A two-electron InSb quantum dot in a magnetic field

Two electrons move in a continuous plane with ħω₀ = 5 meV of parabolic confinement and a perpendicular field of 0.4 T. InSb is modelled by one band with m* = 0.014, dielectric constant 16.8 and |g*| = 51, taking 1 hartree = 27211.4 meV and μ_B = 0.057884 meV/T as exact. Is the ground state a singlet or a triplet?

Bounds on ε, on energies and on the fields at which levels change order are rounded outwards (lower ones down, upper ones up). Percentages come from the printed bounds.

In meV, ½ħω_c = 0.057884 × 0.4/0.014 = 1.65383, ħω = √(5² + 1.65383²) = 5.26642, and the effective hartree is 27211.4 × 0.014/16.8² = 1.34977. So the relative motion is p² + r²/4 + λ/r with λ = √(1.34977/5.26642) = 0.506258. If λ/r raises its lowest level of angular momentum m by ε, the energy is 5.26642(2 + m + ε) − 1.65383m, less 51 × 0.057884 × 0.4 = 1.1808 for the triplets of odd m. Only m ≥ 0 can win.

In the free state, Bazley gives ε ≥ min(λ/⟨r⟩, 2), and first order ε ≤ λ⟨r⟩/(2m + 1). The tangent 1/r ≥ 3/2a − r²/2a³ leaves an oscillator.
m | ⟨r⟩ | Bazley | a | tangent | first order
0 | √(π/2) | 0.403 | 1.5 | 0.5063 + 1(√0.7000 − 1), so 0.342 | 0.635
1 | (3/2)√(π/2) | 0.269 | 2.1 | 0.3616 + 2(√0.8907 − 1), so 0.249 | 0.318
2 | (15/8)√(π/2) | 0.215 | 2.5 | 0.3038 + 3(√0.9352 − 1), so 0.204 | 0.238

Now let f be that state times n powers of r. Rayleigh–Ritz gives upper bounds, and the inner projection λ/r ≥ λ|g⟩⟨g|r|g⟩⁻¹⟨g|, on the functions g = (free Hamiltonian − energy)f, gives lower ones.
m | at λ = 0 | simple bounds | n = 8
0 | 10.533 | [12.655, 13.878] | [13.47829, 13.47830]
1 | 12.965 | [14.381, 14.640] | [14.59298, 14.59299]
2 | 17.758 | [18.890, 19.012] | [18.99635, 18.99636]
The tangent at a = 2.9 puts m = 3 above 21.126 even with the Zeeman term, and rises by about 3.5 for each further m. So the ground state is the m = 0 singlet, with the m = 1 triplet 1.11468 to 1.11470 meV higher. The simple bounds already decide among the listed m.

The first five m have these energies at other fields, where a higher m may lie lower.
B (T) | ħω | λ | m = 0 | m = 1 | m = 2 | m = 3 | m = 4
0 | √(25 + 0²) = 5.000 | 0.5196 | [12.861, 12.862] | [16.585, 16.586] | [21.206, 21.207] | [26.010, 26.011] | [30.885, 30.886]
0.1 | √(25 + 0.4135²) = 5.017 | 0.5187 | [12.901, 12.902] | [15.930, 15.931] | [20.449, 20.450] | [24.561, 24.562] | [29.335, 29.336]
0.2 | √(25 + 0.8269²) = 5.068 | 0.5161 | [13.018, 13.019] | [15.383, 15.384] | [19.832, 19.833] | [23.285, 23.286] | [27.991, 27.992]
0.6 | √(25 + 2.4807²) = 5.5816 | 0.4918 | [14.205, 14.206] | [14.170, 14.171] | [18.640, 18.641] | [19.762, 19.763] | [24.502, 24.503]
0.8 | √(25 + 3.308²) = 5.995 | 0.4745 | [15.155, 15.156] | [14.055, 14.056] | [18.687, 18.688] | [18.797, 18.798] | [23.710, 23.711]
1.2 | √(25 + 4.961²) = 7.044 | 0.4377 | [17.547, 17.548] | [14.517, 14.518] | [19.686, 19.687] | [17.992, 17.993] | [23.469, 23.470]

These selected pairs of levels provably change order:
m | n | between (T) | width/upper end | time
0 and 1 | 2 | 0.5913 and 0.6009 | 1.6% | 0.23 s
0 and 1 | 3 | 0.59354 and 0.59422 | 0.11% | 0.22 s
0 and 1 | 4 | 0.59366 and 0.59373 | 0.012% | 0.22 s
0 and 1 | 6 | 0.59367 and 0.59368 | 0.0017% | 0.22 s